The least central charge that holds a charge −1/16 of mass 40 beside an electron, in an S state

In continuous space, with ħ = 1, take particle 1 of mass 1 and charge −1, particle 2 of mass 40 and charge −1/16, and a fixed centre of charge Z:
H = p₁²/2 + p₂²/80 − Z/r₁ − 0.0625Z/r₂ + 0.0625/r₁₂,
with r₁ and r₂ measured from the centre. The sector with L = 0 and even parity has a level below the 1s energy of particle 1 and the centre exactly when Z exceeds a critical value Z*. Enclose Z*.

Bounds are rounded outwards (lower ones down, upper ones up), with the final value of Z rounded down. Gaps come from the printed numbers, as does the percentage, which is rounded down.

Scaling. In the Bohr units of particle 1 and the centre, with λ = 1/Z, binding means that M(λ) = p₁²/2 + 0.025p₂²/2 − 1/r₁ − 0.0625/r₂ + 0.0625λ/r₁₂ + ½ has a negative level. M rises with λ, so one trial function bounds λ* = 1/Z* from below. An upper bound needs a proof that M ≥ 0.

Counting levels. With Π the projector on particle 1's 1s state, Cauchy–Schwarz gives 1/r₁₂ ≥ Π/d(r₂), where d(r) = r + 1/r − (1/r + ½)exp(−2r) is the mean of r₁₂ in that state. Outside Π, M is then at least ½ − ⅛ − 0.078125 = 0.296875. So M has no more negative levels than p²/80 + v in the s wave, with v = (1/16)(λ/d − 1/r). At λ = 1.01, v is −0.085, −0.027, −0.0058, −7.7e-4, −4.3e-5 and 2.4e-5 at r = 0.5, 1, 2, 4, 8 and 16. By Sturm's theorem, the nodes of the zero-energy solution in a step potential below v bound the number of levels:
λ | nodes at r | levels, at most
1 | 0.90, 21 | 2
1.005 | 0.91, 36 | 2
1.01 | 0.91 | 1
1.03 | 0.91 | 1
2.065 | none | 0
The projection alone thus gives λ* ≤ 2.065.

Temple's bound for a coupling. M = M(1.01) has at most one negative direction, so any ψ with ⟨M⟩ < 0 gives M ≥ −|Mψ⟩⟨Mψ|/|⟨M⟩|. Cauchy–Schwarz bounds |Mψ⟩⟨Mψ| by K × 0.0625/r₁₂, with K = ⟨Mψ|16r₁₂|Mψ⟩. Hence λ* ≤ 1.01 + K/|⟨M⟩|, while any ψ gives λ* ≥ 1.01 − ⟨M⟩/⟨0.0625/r₁₂⟩. The two sides are optimized separately and evaluated in interval arithmetic, among
ψ = P(Ω) exp(−r₁ − 1.7r₂) + P(Ω − 1) exp(−2r₁ − 7.3r₂),
where each P(n) is any polynomial of degree n in r₁, r₂, r₁₂ (absent for n < 0).
Ω | terms | λ* ≥ | λ* ≤ | gap/(λ* − 1) | seconds
0 | 1 | 1.44 | 4.20 | 5.1 | 0.01
1 | 5 | 1.51 | 2.31 | 1.5 | 0.01
2 | 14 | 1.538 | 1.601 | 0.12 | 0.02
3 | 30 | 1.5395 | 1.5457 | 0.011 | 0.06
4 | 55 | 1.53980 | 1.54039 | 0.0011 | 0.2
5 | 91 | 1.53980 | 1.53993 | 2.4e-4 | 0.6
6 | 140 | 1.539810 | 1.539839 | 5.4e-5 | 2
7 | 204 | 1.5398108 | 1.5398179 | 1.3e-5 | 4
8 | 285 | 1.5398108 | 1.5398135 | 5.0e-6 | 8
9 | 385 | 1.5398108 | 1.5398120 | 2.2e-6 | 20
At Ω = 3, for example, the upper bound's function has ⟨M⟩ ≈ −0.025135 and K ≈ 0.013464. Gaps are divided by λ* − 1 ≈ 0.540. The best bounds give 0.64942993 ≤ Z* ≤ 0.64943044.

What mattered at Ω = 7:
restriction | terms | λ* ≥ | λ* ≤ | gap/(λ* − 1)
no r₁₂ in P | 64 | 1.52 | 2.02 | 0.93
only even powers of r₁₂ | 120 | 1.539 | 1.617 | 0.14
P linear in r₁₂ | 113 | 1.5396 | 1.5491 | 0.018
without exp(−2r₁ − 7.3r₂) | 120 | 1.53980 | 1.53997 | 3.1e-4

What follows. Binding survives a net Coulomb repulsion at long range, down to a central charge at least 35.05% below 1. In the last four rungs the best trial function at its threshold has ⟨r₁₂⟩ = 1.86, 1.86, 1.86 and 1.86 (uncertified), and in the last ⟨1/r₁₂⟩ = 0.753. For Z between Z* and 0.990 the sector has exactly one bound level.